Stability against breakup of charges (−2, −3, +1, +4) of masses (10, 10, 1.5, 1)

Four point charges move in continuous three-dimensional space, with H = Σ pᵢ²/2mᵢ + Σᵢ<ⱼ qᵢqⱼ/rᵢⱼ and ħ = 1. Particles 1 to 4 have charges −2, −3, +1, +4 and masses 10, 10, 1.5, 1. E is the bottom of the spectrum, at zero total momentum. Labels such as 13 name groups of particles. Is there a bound state, and by how much?

All bounds are rounded outwards (lower ones down, upper ones up). Percentages come from the printed numbers and, except the first trial function's, are rounded down.

By the HVZ theorem the continuum starts at the lowest breakup into two fragments. A trial energy proves binding only against lower bounds on those. A fragment with no attraction counts as 0, and a pair with attraction −g/r and ν = 1/mᵢ + 1/mⱼ has −g²/(2ν). Triples are bounded below by a verified local energy (Barta) or by their pairs. Upper bounds come from Gaussians or from their own breakups. Rounded outwards:
13: g = 2, ν = 23/30, energy [−2.609, −2.608]
14: g = 8, ν = 1.1, energy [−29.091, −29.090]
23: g = 3, ν = 23/30, energy [−5.870, −5.869]
24: g = 12, ν = 1.1, energy [−65.455, −65.454]
123: [−5.884, −5.869], not shown to be below its pair 23
124: [−73.490, −73.335], at least 12% below its pair 24
134: [−29.135, −29.090], not shown to be below its pair 14
234: [−65.551, −65.454], not shown to be below its pair 24

The breakups are:
fragments | their charges | energy
124 + 3 | −1, +1 | [−73.490, −73.335]
13 + 24 | −1, +1 | [−68.064, −68.062]
234 + 1 | +2, −2 | [−65.551, −65.454]
14 + 23 | +2, −2 | [−34.961, −34.959]
134 + 2 | +3, −3 | [−29.135, −29.090]
123 + 4 | −4, +4 | [−5.884, −5.869]
12 + 34 | −5, +5 | 0
The lowest is 124 + 3. If the lowest breakup has oppositely charged fragments, their 1/r tail binds them. Here every breakup is of that type. So the system is bound whatever a trial function gives.

A first trial function is exp(−Σ aᵢⱼrᵢⱼ²), with a₁₃ = 1.7, a₁₄ = 0.62, a₂₃ = 0.38, a₂₄ = 33 and the rest zero. Its kinetic energy is (3/2)Σaν ≈ (3/2)(1.7 × 23/30 + 0.62 × 1.1 + 0.38 × 23/30 + 33 × 1.1) ≈ 57.9. Each ⟨1/r⟩ is √(8/(πΩ)), where Ω is the pair's resistance in a network of conductances aᵢⱼ: Ω₁₂ = 1.088, Ω₁₃ = 0.5171, Ω₁₄ = 1.078, Ω₂₃ = 1.208, Ω₂₄ = 0.03011, Ω₃₄ = 1.205. The potential energy is 6 × 1.530 − 2 × 2.219 − 8 × 1.537 − 3 × 1.452 − 12 × 9.196 + 4 × 1.454 ≈ −116.4. The total, about −58.5, is 20% short of −73.490.

Sums of such Gaussians, with every aᵢⱼ locally optimized as a random search adds terms, under a growing cap on their widths, give in ball arithmetic the upper bounds U. Margins are relative, and rounded down.
Gaussians | U | margin below −73.490 | below −73.335 (no proof) | seconds
1 | −60.7 | −17.5% | −17.3% | 0.03
3 | −70.4 | −4.21% | −4.01% | 0.1
8 | −73.6 | 0.149% | 0.361% | 0.3
20 | −74.031 | 0.736% | 0.949% | 1.1
60 | −74.170 | 0.925% | 1.13% | 2.9
200 | −74.185 | 0.945% | 1.15% | 12

U first passes −73.490 with eight Gaussians. The system is bound, by at least 0.695. A separate splitting of H into triples gives E ≥ −75.92, so the binding energy is at most 2.59.

In the last trial state (⟨1/r⟩ is rounded so as to raise the energy, and ⟨r⟩ is uncertified):
pairs | qᵢqⱼ | ⟨1/r⟩ | ⟨r⟩ | ⟨r⟩ of the pair alone
12 | +6 | 5.0339 | 0.241 | –
13 | −2 | 1.7306 | 0.901 | 0.575
14 | −8 | 6.0321 | 0.238 | 0.206
23 | −3 | 1.6528 | 0.915 | 0.383
24 | −12 | 10.689 | 0.140 | 0.138
34 | +4 | 1.5935 | 0.923 | –